Delsarte–Yudin bounds for 63 axes on ℝP² with the flat-topped repulsion exp(−(r/0.5)⁴)

N = 63 undirected axes in ℝ³ act as classical particles. Two at an angle θ have the distance r = sin θ. The energy E sums exp(−(r/0.5)⁴) over all 1953 pairs, and E₀ is its minimum. Particles may coincide.

Bounds are rounded outwards (lower ones down, upper ones up). Gaps and the slack on the trial come from the printed bounds, and shares of the slack are rounded so that they add up.

Write exp(−(r/0.5)⁴) as f(t), with t = cos²θ. The zonal polynomials of ℝP² are P₁ = (3t − 1)/2, P₂ = (35t² − 30t + 3)/8, P₃ = (231t³ − 315t² + 105t − 5)/16, P₄ = (6435t⁴ − 12012t³ + 6930t² − 1260t + 35)/128, P₅ = (46189t⁵ − 109395t⁴ + 90090t³ − 30030t² + 3465t − 63)/256, … By the addition theorem, each structure factor S_k = 1 + (2/63) Σ_pairs P_k(t) is a sum of squares. For h = Σ c_k P_k,
E = 1984.5 c₀ − 31.5 h(1) + Σ_pairs (f − h) + 31.5 Σ_(k≥1) c_k S_k,
so E₀ ≥ 1984.5 c₀ − 31.5 h(1) if h ≤ f and c₁, c₂, … ≥ 0. Numerically f = 0.120 + 0.468 P₁ + 0.441 P₂ + 0.166 P₃ − 0.0597 P₄ − 0.105 P₅ − 0.0482 P₆ + … The negative P₄ term rules out h = f.

Linear programs find h, and interval arithmetic proves h ≤ f. The dual optimum (uncertified) gives a particle w partners at each contact point t, and its first negative S_k shows the least degree worth trying next.
degree | t (w) with w ≥ 0.01 | f(t) | lower bound | next S_k ≤ −0.002 (k ≤ 30) | seconds
1 | 0.323 (62) | 0.001 | 1 | S₂ = −23 | 0.06
2 | 0 (27.5), 0.58 (34.5) | 1×10⁻⁷, 0.059 | 64.5 | S₃ = −18 | 0.04
3 | 0.08 (34.7), 0.58 (24), 1 (3.3) | 1×10⁻⁶, 0.059, 1 | 148.70 | S₆ = −4.0 | 0.05
6 | 0 (4.3), 0.098 (31.1), 0.589 (23.4), 1 (3.2) | 1×10⁻⁷, 2×10⁻⁶, 0.067, 1 | 149.99 | S₇ = −2.1 | 0.05
8 | 0.053 (20.4), 0.138 (15.6), 0.596 (22.9), 1 (3.1) | 6×10⁻⁷, 7×10⁻⁶, 0.073, 1 | 150.75 | S₁₂ = −0.021 | 0.06
12 | 0.053 (20.4), 0.138 (15.5), 0.595 (22.9), 1 (3.1) | 6×10⁻⁷, 7×10⁻⁶, 0.072, 1 | 150.75 | S₂₀ = −1.9 | 0.07
20 | 0.049 (15.8), 0.085 (7.4), 0.144 (12.7), 0.596 (22.9), 1 (3.1) | 5×10⁻⁷, 2×10⁻⁶, 8×10⁻⁶, 0.073, 1 | 150.77 | – | 0.09

The best of 300 descents puts the particles on 15 sites, to within r = 0.02: 5 sites holding 5, 8 sites holding 4 and 2 sites holding 3. Between sites t runs from 0 to 0.644. Its S_k start 0.022, 0.017, 0.064, 2.4, 15, 0.81. Its verified energy gives 150.77 ≤ E₀ ≤ 155.49. Random positions average 235.01, so the correlation energy (the amount that the upper bound saves) is 79.52. Relative to the correlation energy, the gap is 194% at degree 1, 114% at 2, 8.5% at 3, 6.9% at 6, 6.0% at 8, 6.0% at 12 and 5.9% at 20.

A short certificate is exactly
h = 0.0917 + 0.364 P₁ + 0.354 P₂ + 0.148 P₃ + 0.027 P₆ + 0.015 P₇,
with h ≤ f proved on 11 subintervals. It has h(1) = 0.9997 against f(1) = 1, so E₀ ≥ 150.48. Its slack on the trial is 5.01. From unrounded values, the S_k supply 30.1% of that, including S₁ (5.1%), S₂ (3.8%), S₃ (6.0%) and S₆ (13.9%). The table shares out the rest, assigning the trial's pairs to the nearest local minimum of f − h.
t | P₁, P₂, P₃, P₆, P₇ | f | h | pairs | share of slack
0.045 | −0.433, 0.215, −0.056, −0.204, 0.212 | 5×10⁻⁷ | −0.0002 | 613 | 3.9%
0.145 | −0.283, −0.077, 0.269, 0.041, −0.178 | 8×10⁻⁶ | −4×10⁻⁵ | 500 | 7.4%
0.596 | 0.394, −0.306, −0.338, 0.012, −0.256 | 0.0734 | 0.0733 | 736 | 58.0%
1 | 1, 1, 1, 1, 1 | 1.0000 | 0.9997 | 104 | 0.6%

The same h gives E₀ ≥ 0.04585N² − 0.49985N for every N.
N | lower | trial's sites × occupancy | upper
61 | 140.11 | 3×5 + 10×4 + 2×3 | 144.89
62 | 145.25 | 5×5 + 7×4 + 3×3 | 150.41
63 | 150.48 | 5×5 + 8×4 + 2×3 | 155.49
64 | 155.81 | 6×5 + 7×4 + 2×3 | 160.88
65 | 161.22 | 7×5 + 6×4 + 2×3 | 166.49

Must particles come close? If all pairs have r ≥ r₀, h ≤ f is only needed there, and degree 30 gives E ≥ 150.99 for r₀ = 0.02, E ≥ 152.90 for r₀ = 0.05 and E ≥ 161.91 for r₀ = 0.1. The last exceeds the upper bound, so every ground state has a pair with r < 0.1.